Raising a lower bound with cutting planes, one fixed square at a time: one C–N σ bond and one lone pair of allylamine with its C3–N bond stretched to 2.05 Å

Allylamine (C₃H₇N, SMILES C=CCN, with its heavy atoms numbered from the left), with its C3–N bond stretched from 1.46 to 2.05 Å. We keep 4 electrons in 3 delocalized RHF/6-31G* orbitals, named by their main parts, and freeze the other 28. Filled in the mean field: 1 = sp(N) + σ(C3–N), 2 = sp(N) − σ(C3–N). Empty: 3 = σ*(C3–N).

Let a_p and b_p remove an up and a down electron from orbital p, and E_pq = a_p†a_q + b_p†b_q. Then H = Σ h_pq E_pq + ½ Σ (pq|rs) (E_pq E_rs − δ_qr E_ps) is defined by these rounded integrals, with h_pq = h_qp and (pq|rs) = (qp|rs) = (rs|pq). Any others are set to zero. That can drop small repulsion integrals, apart from their mean field, which we add to h. With that and the rounding, this H is only a model of the active space. Energies are in millihartree.
h11 = −2142, h22 = −1839, h33 = −1445, h12 = −95, h13 = 266, h23 = −217
(11|11) = 637, (11|22) = 515, (11|33) = 486, (22|22) = 519, (22|33) = 454, (33|33) = 545
(12|12) = 91, (13|13) = 90, (23|23) = 105
(11|12) = 50, (11|13) = −111, (11|23) = 58, (22|12) = 45, (22|13) = −53, (22|23) = 74, (33|12) = −42, (33|13) = −13, (33|23) = −20
(12|13) = −27, (12|23) = 49, (13|23) = −68

E₀ is the lowest energy of this finite-basis H for 4 electrons with total spin 0. ⟨H⟩ is linear in the moments γ_pq = ⟨E_pq⟩ and Γ(pq|rs) = ⟨E_pq E_rs⟩ − δ_qr γ_ps, the spin-free one- and two-electron reduced density matrices (RDMs). As H is real, we can take the state to be real, with γ_pq = γ_qp and Γ(pq|rs) = Γ(rs|pq) = Γ(qp|sr). Minimizing ⟨H⟩ over all values of the moments that meet a chosen set of necessary conditions is a semidefinite program, and gives a lower bound (the variational 2-RDM method, or bootstrap).

Our operators are the excitations E_pq, the triplet excitations M_pq = √6 b_p†a_q, the singlet pairs S_pq = b_q a_p + b_p a_q, the triplet pairs T_pq = √6 a_q a_p, the hole pairs S† and T†, and c_p = √2 a_p and c†. The square roots only clear fractions. Averaging a state over all directions of its spin leaves γ and Γ unchanged, so we always do so, for trial states too. Then γ and Γ determine the averages of our operators' products. Normal ordering gives
⟨E_pq†E_rs⟩ = δ_pr γ_qs + Γ(qp|rs)
⟨M_pq†M_rs⟩ = 3δ_pr γ_qs − Γ(qp|rs) − 2Γ(qs|rp)
⟨S_pq†S_rs⟩ = Γ(pr|qs) + Γ(ps|qr)
For holes, add 2δ_pq w_rs + 2δ_rs w_pq − δ_ps w_rq − δ_rq w_ps to each Γ(pq|rs), where w = δ − γ.

The N-representability conditions that we impose are:
- Sum rules, two for the number of electrons and one for the total spin: R = Σ γ_pp − 4, R_pq = Σ_r Γ(pq|rr) − 3γ_pq and V_pq = Σ_r Γ(pr|rq) are zero.
- Box bounds: 0 ≤ γ_pp ≤ 2, 0 ≤ Γ(pp|qq) ≤ 4, and any other γ is within ±1 and Γ within ±2.
- ⟨A†A⟩ ≥ 0 for each single operator A above.
- The square O†O has ⟨O†O⟩ ≥ 0 for every real combination O of the operators in a chosen basis, so that their moment matrix ⟨A†B⟩ is positive semidefinite. It has a block for each type of operator, and the constant 1 counts as type E. Complete blocks give the P (S, T), Q (S†, T†) and G (E, M) conditions. With only two holes, Q alone would already be exact.

This H is small enough to diagonalize, so we do that first. To make a trial state, we take the main kets of the exact lowest state, and optimize and round their amplitudes. This trial state, which we don't normalize, gives an upper bound. In its kets, pq creates the singlet pair a_p†b_q† + a_q†b_p†, and pp creates a_p†b_p†.
ψ = 100|11 22⟩ − 15|11 33⟩ − 9|12 33⟩ − 8|22 33⟩ − 3|11 23⟩
Its energy is U ≈ −4963.571, and its correlation energy, counted from its first ket, is 36. The orbitals hold 1.97, 1.94 and 0.09 electrons. By the gap we mean U minus the lower bound, and by a gain or loss a rise or fall of the lower bound. We also solve with complete blocks beforehand, and use that bound and E₀ to judge our progress and decide when to stop.

We start with the operators that act only within orbitals {2, 3}:
Block E: 1, E22, E23, E32, E33
Block M: M22, M23, M32, M33
Block S: S22, S23, S33
Block S†: S22†, S23†, S33†
Block T: T23
Block T†: T23†
Block c: c2, c3
Block c†: c2†, c3†
The bound is then −7058.

Instead of enlarging the basis, we now add cutting planes: single conditions ⟨O†O⟩ ≥ 0, in which O has up to 5 terms with fixed coefficients. The most violated cut on a few operators is the lowest eigenvector of their moment matrix at the minimizer. We also try 1 − θ times that matrix plus θ times the trial state's, which favours an O that nearly annihilates ψ. The eigenvectors are scaled and rounded to integers.

If the square averages to −v at the minimizer and to s in ψ, then moving the minimizer a fraction v/(v + s) of the way to ψ satisfies the cut. So its gain has the ceiling gap × v/(v + s). At each step we search all the operators, in the basis or not, for small sets that give a violated cut, and shortlist up to ten by cheap estimates that use ψ. We make their cuts for θ = 0, 0.5, 0.8 and 0.95, and discard any that the minimizer satisfies. We try the rest by solving again, and keep the best. Those that we show or work through are picked afterwards: the winner, and a random sample that favours cuts from the same set. Choices are made before rounding, and ties or very near ties are broken arbitrarily. Gains, losses and computed bounds follow from the rounded gaps, so a very small gain or loss shows as zero. Moments, matrix entries, weights and other diagnostics are each rounded from unrounded values, so they can disagree in the last digits, or show as zero when small. Numbers are computed in floating point unless they are called proved. Proved bounds are rounded outwards, and the windows between them come from the printed numbers. By the minimizer we mean the optimal moments, taken near their analytic centre if they aren't unique.

The dual solution is a certificate: it writes ⟨H⟩ as the bound plus nonnegative terms, such as weighted squares. A term's slack is its value in ψ, so the slacks add up to the gap and show where the bound, or ψ, falls short. In a tight certificate, an operator's square can therefore have a large weight only if the operator nearly annihilates ψ. A certificate's split into squares isn't unique, so squares that we quote in different places can come from different splits.

Step 1. The gap is 2094. We try 15 cuts, and show 7.
Terms with most slack, taking at most one from each block: 163(2 − Γ(13|32)) has 332; 143(2 − Γ(11|13)) has 286; 147(2 − Γ(12|33)) has 283.
The minimizer has Γ(13|32) = 2 (−0.04 in ψ; coefficient −136 in ⟨H⟩, counting every term with this moment) and Γ(12|33) = 2 (0.08 in ψ; coefficient −84 in ⟨H⟩). For A = S13† and B = S23†,
⟨A†A⟩ = 2 − γ11 − γ33 + Γ(11|33) + Γ(13|31) = 0
⟨A†B⟩ = −γ12 + Γ(12|33) + Γ(13|32) = 4, ⟨B†B⟩ = 2 − γ22 − γ33 + Γ(22|33) + Γ(23|32) = 0.01
In ψ, these entries are 0; 0, 0.00.
θ | O | ⟨O†O⟩ | in ψ | ceiling | gain
0 | A − B | −8.0 | <0.01 | 2094 | 498
0 | E12 − E13 + E21 − E31 − E33 | −31 | 1.5 | 1997 | 540
0.5 | M11 − M12 + M13 + M23 − M33 | −76 | <0.1 | 2094 | 906
0 | M12 + M33 | −12 | <0.1 | 2094 | 498
0.5 | 2 S13 − 2 S23 + 2 S33 − S12 | −85 | 1.3 | 2062 | 993
0.5 | S13 − S23 | −7.9 | 0.01 | 2091 | 590
0.8 | 2 S13 − 2 S23 + S33 | −48 | 0.1 | 2090 | 698
We keep the square of 2 S13 − 2 S23 + 2 S33 − S12. Since S33 takes an electron from the nearly empty σ*(C3–N), it nearly annihilates ψ, and its square averages to only 0.17 there.

Step 2. The gap is 1101. We try 6 cuts, and show 4.
Slack in each block or other part of the certificate, leaving out any that rounds to zero: box bounds 1061, single operators 7, E 1, M 4, S 2, cuts 22, S† 3, T 1.
The minimizer has Γ(13|32) = 2 (−0.04 in ψ; coefficient −136 in ⟨H⟩) and Γ(12|12) = −2 (0.02 in ψ; coefficient 91 in ⟨H⟩). For A = E12, B = E13, C = E21 and D = E23,
⟨A†A⟩ = γ22 + Γ(12|21) = 0
⟨A†B⟩ = γ23 + Γ(12|31) = 0, ⟨B†B⟩ = γ33 + Γ(13|31) = 0
⟨A†C⟩ = Γ(12|12) = −2, ⟨B†C⟩ = Γ(12|13) = 2, ⟨C†C⟩ = γ11 + Γ(12|21) = 0.14
⟨A†D⟩ = Γ(12|32) = −2, ⟨B†D⟩ = Γ(13|32) = 2, ⟨C†D⟩ = γ13 + Γ(12|23) = −2, ⟨D†D⟩ = γ33 + Γ(23|32) = 0.15
In ψ, these entries are 0.04; 0, 0.03; 0.02, 0.00, 0.08; 0, −0.04, 0.01, 0.06.
θ | O | ⟨O†O⟩ | in ψ | ceiling | gain
0 | A − B + C + D | −20 | 0.4 | 1079 | 518
0 | E13 − E21 − E23 | −12 | 0.3 | 1074 | 216
0.5 | M11 − M12 | −12 | <0.1 | 1101 | 20
0.95 | S11† + S13† + S22† − S23† | −32 | 0.3 | 1091 | 407
We keep the square of E12 − E13 + E21 + E23. Since E23 puts an electron into the nearly full sp(N) − σ(C3–N), it nearly annihilates ψ, and its square averages to only 0.062 there.

Step 3. The gap is 583. We try 22 cuts, and show 8.
Terms with most slack: 90(2 + Γ(13|13)) has 166; 37(2 + Γ(12|13)) has 74; 38(2 − Γ(13|23)) has 69.
The minimizer has Γ(13|13) = −2 (−0.15 in ψ; coefficient 90 in ⟨H⟩). For A = S11† and B = S33†,
⟨A†A⟩ = 4 − 4γ11 + 2Γ(11|11) = 0
⟨A†B⟩ = 2Γ(13|13) = −4, ⟨B†B⟩ = 4 − 4γ33 + 2Γ(33|33) = 3.52
In ψ, these entries are 0.024; −0.31, 3.82.
θ | O | ⟨O†O⟩ | in ψ | ceiling | gain
0 | 2A + B | −12 | 2.7 | 476 | 140
0.8 | 3A + B | −20 | 2.2 | 525 | 154
0.95 | 7A + B | −52 | 0.7 | 575 | 169
0 | E12 + E13 + E31 − E33 | −18 | 1.7 | 533 | 183
0.8 | 2 M12 − 2 M23 + M22 − M31 | −119 | 4.3 | 563 | 81
0 | S11 − S13 + S23 + S33 | −21 | 3.5 | 500 | 170
0.95 | S11† + S12† + S23† | −20 | <0.1 | 583 | 92
0.5 | 2 S11† + 2 S23† + S33† | −43 | 3.1 | 544 | 100
We keep the square of E12 + E13 + E31 − E33.

Step 4. The gap is 400. We try 26 cuts, and show 7.
The minimizer has Γ(13|13) = −2 (−0.15 in ψ; coefficient 90 in ⟨H⟩). For A = S11† and B = S33†,
⟨A†A⟩ = 4 − 4γ11 + 2Γ(11|11) = 0
⟨A†B⟩ = 2Γ(13|13) = −4, ⟨B†B⟩ = 4 − 4γ33 + 2Γ(33|33) = 3.34
In ψ, these entries are 0.024; −0.31, 3.82.
θ | O | ⟨O†O⟩ | in ψ | ceiling | gain
0 | 2A + B | −13 | 2.7 | 331 | 97
0.8 | 3A + B | −21 | 2.2 | 362 | 106
0.95 | 7A + B | −53 | 0.7 | 395 | 116
0.95 | 7 E13 + 6 E21 + 5 E12 − E22 + E31 | −358 | 10 | 389 | 24
0.8 | M12 + M22 | −12 | <0.1 | 400 | 20
0 | M13 − M23 − M31 + M32 | −48 | 7.3 | 347 | 54
0 | S13† + S23† | −6.7 | <0.01 | 400 | 120
We keep the square of S13† + S23†.

Step 5. The gap is 280.0. We try 16 cuts, and show 6.
The minimizer has Γ(12|22) = 2 (0.01 in ψ; coefficient 90 in ⟨H⟩) and γ22 = 0.98 (1.94 in ψ). For A = M12 and B = M22,
⟨A†A⟩ = 3γ22 − 2Γ(11|22) − Γ(12|21) = 0
⟨A†B⟩ = −3Γ(12|22) = −6, ⟨B†B⟩ = 3γ22 − 3Γ(22|22) = 0.61
In ψ, these entries are 0.04; −0.04, 0.05.
θ | O | ⟨O†O⟩ | in ψ | ceiling | gain
0 | A + B | −11 | <0.1 | 280 | 18.8
0.5 | 2 E13 + E31 | −7.0 | 1.4 | 233 | 89.7
0 | M12 + M21 + M22 | −25 | 0.2 | 278 | 6.1
0.5 | 2 M13 − M31 | −21 | 4.2 | 233 | 89.7
0 | S11† + S12† | −7.6 | <0.01 | 280 | 18.8
0.95 | 7 S11† + S33† | −54 | 0.7 | 276 | 100.8
We keep the square of 7 S11† + S33†. To see why S11† and S33† go together, note that S11†|22 33⟩ = S33†|11 22⟩. These kets have amplitudes −8 and 100 in ψ, so they cancel in S11† + 0.08 S33†. Its square averages to 0 in ψ, against 0.024 for S11† alone.

Step 6. The gap is 179.2. We try 9 cuts, and show 6.
Terms with most slack: the square of E12 + E13 + E31 − E33 with weight 19 has 32; 13(2 − Γ(13|22)) has 25.
The minimizer has Γ(11|12) = −0.94 (0.03 in ψ; coefficient 100 in ⟨H⟩) and γ12 = 1 (0.04 in ψ; coefficient −190 in ⟨H⟩). For A = M11 and B = M12,
⟨A†A⟩ = 3γ11 − 3Γ(11|11) = 0
⟨A†B⟩ = 3γ12 − 3Γ(11|12) = 5.82, ⟨B†B⟩ = 3γ22 − 2Γ(11|22) − Γ(12|21) = 0
In ψ, these entries are 0.05; 0.04, 0.04.
θ | O | ⟨O†O⟩ | in ψ | ceiling | gain
0 | A − B | −12 | <0.1 | 179 | 19.4
0.8 | M12 + M21 + M22 | −27 | 0.2 | 178 | 6.3
0.5 | M12 + M22 | −12 | <0.1 | 179 | 19.4
0.95 | 2 M12 − M23 | −22 | 0.3 | 177 | 12.7
0.5 | S11† + S12† | −7.8 | <0.01 | 179 | 19.4
0.8 | S13† + S22† | −6.5 | 0.09 | 177 | 11.4
We keep the square of M11 − M12.

Step 7. The gap is 159.8. We try 13 cuts, and show 5.
The minimizer has Γ(12|32) = −2 (0.00 in ψ; coefficient 98 in ⟨H⟩). For A = S13† and B = S22†,
⟨A†A⟩ = 2 − γ11 − γ33 + Γ(11|33) + Γ(13|31) = 0
⟨A†B⟩ = 2Γ(12|32) = −4, ⟨B†B⟩ = 4 − 4γ22 + 2Γ(22|22) = 1.49
In ψ, these entries are 0; 0, 0.09.
θ | O | ⟨O†O⟩ | in ψ | ceiling | gain
0 | A + B | −6.5 | 0.09 | 158 | 11.3
0.95 | 2A + B | −15 | 0.1 | 159 | 12.7
0 | E12 + E23 | −3.0 | 0.11 | 154 | 10.2
0.5 | 3 E13 − E22 | −10 | 4.1 | 113 | 23.6
0.5 | 2 S13 + S22 | −11 | 4.1 | 116 | 9.2
We keep the square of 3 E13 − E22.

Step 8. The gap is 136.2. We try 13 cuts, and show 4.
Slack by part: box bounds 17, single operators 1, E 4, cuts 83, M 13, S† 18.
The minimizer has Γ(12|32) = −2 (0.00 in ψ; coefficient 98 in ⟨H⟩). For A = E12 and B = E23,
⟨A†A⟩ = γ22 + Γ(12|21) = 0
⟨A†B⟩ = Γ(12|32) = −2, ⟨B†B⟩ = γ33 + Γ(23|32) = 1.01
In ψ, these entries are 0.043; 0, 0.062.
θ | O | ⟨O†O⟩ | in ψ | ceiling | gain
0 | A + B | −3.0 | 0.11 | 131 | 9.0
0.5 | M12 − M23 | −10 | 0.2 | 134 | 10.0
0.8 | 4 S13 + S22 | −16 | 4.8 | 105 | 5.6
0 | 2 S13† + 2 S22† + S33† | −38 | 1.9 | 130 | 13.0
We keep the square of 2 S13† + 2 S22† + S33†.

Step 9. The gap is 123.2. We try 23 cuts, and show 5.
Terms with most slack: the square of E12 + E13 + E31 − E33 with weight 19 has 33; the square of S13 − S23 + S33 − 0.5 S12 with weight 68 has 22.
The minimizer has Γ(12|13) = 2 (0.00 in ψ; coefficient −54 in ⟨H⟩) and Γ(13|23) = 2 (0.17 in ψ; coefficient −136 in ⟨H⟩). For A = M13, B = M21 and C = M32,
⟨A†A⟩ = 3γ33 − 2Γ(11|33) − Γ(13|31) = 0
⟨A†B⟩ = −3Γ(12|13) = −6, ⟨B†B⟩ = 3γ11 − 2Γ(11|22) − Γ(12|21) = 2.54
⟨A†C⟩ = −3Γ(13|23) = −6, ⟨B†C⟩ = −3Γ(12|32) = 0.00, ⟨C†C⟩ = 3γ22 − 2Γ(22|33) − Γ(23|32) = 3.12
In ψ, these entries are 0.083; 0.014, 0.134; −0.516, 0, 5.73.
θ | O | ⟨O†O⟩ | in ψ | ceiling | gain
0 | 2A + B + C | −42 | 4.2 | 112 | 4.7
0.8 | 3A + 2B + C | −95 | 4.1 | 118 | 5.1
0.95 | 5A + 3B + C | −214 | 4.3 | 121 | 4.6
0.5 | 2 E13 − E32 | −6.7 | 1.3 | 103 | 1.8
0 | S12† − S33† | −5.9 | 3.2 | 80 | 1.3
We keep the square of 3 M13 + 2 M21 + M32.

With 9 cuts, the bound is −5081.7 and the gap is 118.1. We stop here, because our limited search finds no candidate that gains much, though a wider one might. These are the cuts' weights in the final certificate, and what each is now worth:
step | gain when added | weight now | loss if removed now
1 | 993 | 17 | 1136
2 | 518 | 45 | 530
3 | 183 | 19 | 264
4 | 120 | 22 | 115.6
5 | 100.8 | 1.8 | 98.5
6 | 19.4 | 1.7 | 19.5
7 | 23.6 | 2.0 | 18.6
8 | 13.0 | 0.48 | 18.1
9 | 5.1 | 0.056 | 5.1
Putting the cuts' terms into the basis instead (12 more operators), so that the solver can choose the coefficients, leaves a gap of 1.068.

Completing every block, which gives all of P, Q and G, would leave a gap of 0.047. Adding the T1 and T2 conditions as well, ⟨O†O + OO†⟩ ≥ 0 for every cubic O, would leave 0.047.

For a proof in whole numbers, we take the conditions that we chose, and leave out operators or split blocks wherever that loses little. We then search for whole numbers near their sum-of-squares certificate for 2⟨H⟩, by lattice reduction and simulated annealing. Each Gram matrix Z below is given by its lower triangle. It is positive semidefinite, since in Gaussian elimination no pivot is negative, and a zero pivot has only zeros beside it, and so Σ Z_AB ⟨A†B⟩ ≥ 0.

M23: 42
M22: 30 39
M32: −23 −14 13
Pivots: 42, 18, 0.07

S22†: 30
S23†: −26 30
S33†: 16 −12 9
Pivots: 30, 7.5, 0

Single squares, with |O|² = O†O: 90|E12 − E13 + E21 + E23|² + 36|E12 + E13 + E31 − E33|² + 3|3 E13 − E22|² + 3|M11 − M12|² + 33|2 S13 − 2 S23 + 2 S33 − S12|² + 70|S13†|² + 60|S12†|² + 4|7 S11† + S33†|² + 40|S13† + S23†|² + |2 S13† + 2 S22† + S33†|²
Sum rules: −2167 R + 430 R11 + 90 R12 − 326 R13 + 513 R22 + 364 R23 + 296 R33 − 176 V11 + 92 V12 − 118 V13 + 52 V22 + 132 V23 − 79 V33
Subtract the averages of all these from 2⟨H⟩. For example, these coefficients of 2⟨H⟩ split as follows:
γ23: −868 = −108 (single squares) + 180 (M) + 152 (S†) − 1092 (sum rules)
Γ(11|23): 232 = −132 (single squares) + 364 (sum rules)
Γ(12|21): 182 = 306 (single squares) − 124 (sum rules)
Γ(13|13): 180 = 184 (single squares) − 4 (remainder)
Γ(13|23): −272 = −264 (single squares) − 8 (remainder)
Γ(22|23): 296 = −96 (M) − 104 (S†) + 496 (sum rules)
Γ(23|23): 210 = 8 (single squares) + 138 (M) + 64 (S†)
The remainder is −10132 − 4γ11 − 12γ12 − 14γ13 + 2Γ(12|12) − 2Γ(12|22) + 2Γ(12|23) − 2Γ(12|33) − 4Γ(13|13) − 8Γ(13|23) + 7Γ(22|33), which by the box bounds is at least −10206.
So E₀ ≥ −10206/2. The computed bound was −5081.7, so this shorter proof gives up 21.3.

With the trial state, we have proved −5103.0 ≤ E₀ ≤ −4963.5, a window of 139.5, or 3.9 times ψ's correlation energy. Our earlier diagonalization gave E₀ ≈ −4963.6, so the lower bound is off by 139.4 and the upper by 0.1.